A spin-6 Bose gas with collision energies 5, 0, 6, 4, 5, 7, 3: bounds for all particle numbers

N bosons of spin f = 6 share one spatial mode, so each has 13 states. With n_F the number of pairs of total spin F = 0, 2, 4, 6, 8, 10, 12,
H = 5 n₀ + 6 n₄ + 4 n₆ + 5 n₈ + 7 n₁₀ + 3 n₁₂.
Bound the ground-state energy E_N for every N, and the energy per pair e = lim 2E_N/N².

Bounds are rounded outwards (lower ones down, upper ones up), and the certificate's constant and x_F terms down. Gaps and percentages come from the printed numbers.

The energy per pair is linear in the fractions x_F of pairs with each F, and any condensate bounds it from above. In one Zeeman state the x_F are squared Clebsch–Gordan coefficients, and the energies are about 3 for |6⟩, 4.913 for |5⟩, 4.684 for |4⟩, 4.421 for |3⟩, 4.749 for |2⟩, 3.958 for |1⟩ and 4.199 for |0⟩. The lowest has x = (0, 0, 0, 0, 0, 0, 1). Among all superpositions of two Zeeman states, the following have the two lowest interior minima. The state √p |6⟩ + √(1 − p) |−6⟩ has at most 3 p² + 3 (1 − p)² + 5.60531 p(1 − p), which is at most 2.9014 at p = 1/2. The state √p |2⟩ + √(1 − p) |0⟩ has at most 4.74877 p² + 4.19889 (1 − p)² + 5.61437 p(1 − p), which is at most 3.6179 at p = 0.418. A search over all 13 amplitudes finds nothing below the best of these, so e ≤ 2.9014, with x ≈ (0.07692, 0.24176, 0.14399, 0.03406, 0.00318, 0.00009, 0.50000).

For k = 1, …, 12, the rank-k multipole's square, N + 2 Σ R_k(F) n_F with the 6j symbol R_k(F) = 13{6 6 F; 6 6 k}, isn't negative. So G_k = Σ R_k(F) x_F ≥ −1/(N − 1), which tends to 0. Minimizing over the x_F under such conditions bounds e from below. Start from e ≥ 0 at x₂ = 1, and each time impose the violated one that gains most. Only the closest runners-up are named, and bounds come from the unrounded minima.
1. G₃ = (−308 x₀ − 184 x₂ + 19 x₄ + 140 x₆ + 58 x₈ − 132 x₁₀ + 121 x₁₂)/308 is −46/77 there. Imposing G₃ ≥ 0 gives e ≥ 1.8098, at x₂ = 121/305 and x₁₂ = 184/305. In its place, G₈ (which was −0.48) would give 1.6228, G₁ (which was −0.93) would give 1.5600 and G₁₀ (which was −0.36) would give 1.3157.
2. G₈ = (49742 x₀ − 23902 x₂ + 17461 x₄ − 16485 x₆ + 18657 x₈ + 6193 x₁₀ + 121 x₁₂)/49742 is −0.189 there. Imposing G₈ ≥ 0 gives e ≥ 2.5114, at x₀ ≈ 0.113, x₂ ≈ 0.238 and x₁₂ ≈ 0.649. In its place, G₁₀ (which was −0.14) would give 2.1085 and G₆ (which was −0.034) would give 1.8937.
3. G₁₁ = (−208012 x₀ + 100947 x₄ + 42504 x₆ + 5566 x₈ + 208 x₁₀ + x₁₂)/208012 is −0.113 there. Imposing G₁₁ ≥ 0 gives e ≥ 2.8131, at x₀ ≈ 0.0693, x₂ ≈ 0.2514, x₄ ≈ 0.1429 and x₁₂ ≈ 0.5364. In its place, G₅ (which was −0.079) would give 2.7310.
4. G₁₀ = (624036 x₀ − 222870 x₂ − 20976 x₄ + 254541 x₆ + 77694 x₈ + 4981 x₁₀ + 36 x₁₂)/624036 is −0.025 there. Imposing G₁₀ ≥ 0 gives e ≥ 2.8916, at x₀ ≈ 0.077, x₂ ≈ 0.243, x₄ ≈ 0.143, x₆ ≈ 0.036 and x₁₂ ≈ 0.501.
All 12 now hold. As Σ x_F = 1,
5 x₀ + 6 x₄ + 4 x₆ + 5 x₈ + 7 x₁₀ + 3 x₁₂ ≥ 2.8916 + 0.25437 G₃ + 3.3876 G₈ + 4.1381 G₁₁ + 3.1132 G₁₀ + 0.29156 x₈ + 3.76666 x₁₀,
so for every N, 2.8916 N(N − 1) − 10.89327 N ≤ 2E_N ≤ 2.9014 N(N − 1). This certificate is rounded.

Unrounded, the best condensate has, for k ≤ 8, G₁ = 0, G₂ ≈ 0.63, G₃ = 0, G₄ ≈ 0.21, G₅ = 0, G₆ ≈ 0.034, G₇ = 0, G₈ ≈ 0.0024. With its energy rounded up to 2.9014, the excess of 0.0098 over 2.8916 comes from the certificate's terms (multiplier times value in the unrounded state), led by 3.3876·0.00243 for G₈ (84%), 0.29156·0.00318 for x₈ (9%) and 3.76666·9.32×10⁻⁵ for x₁₀ (4%).

Any q of the bosons have at least the q-particle ground energy, so that energy per pair also bounds e. It can be taken for the plain H, or after subtracting the best multiples of the G_k.
q | levels | e ≥, plain | e ≥, with G_k | gap | time
2 | 7 | 0.0000 | 2.8916 | 0.58% | <1 ms
3 | 25 | 1.9193 | 2.8918 | 0.57% | 0.2 s
4 | 86 | 1.9193 | 2.8932 | 0.48% | 0.7 s
6 | 676 | 2.4778 | 2.8938 | 0.45% | 4 s
Gaps are shares of 418/91 − 2.9014, the gain over the mean pair energy. So 2.8938 ≤ e ≤ 2.9014, with the lower bound from the row q = 6, whose own certificate isn't printed. With the energy capped at that upper bound, the linear program proves that the optimal condensate has 0.069 ≤ x₀ and a spin per boson, √(42 G₁), of at most 1.88.

At finite N, the bounds on E_N are:
N | ≥ (same certificate) | ≥ (linear program at this N) | ≤ (diagonalization) | ≤ (condensate)
4 | −4.5 | 6.0 | 11.6 | 17.5
5 | 1.6 | 13.0 | 24.0 | 29.1
6 | 10.6 | 22.8 | 37.2 | 43.6
8 | 37.3 | 50.6 | 72.5 | 81.3
9 | 55.0 | 68.2 | 95.6 | 104.5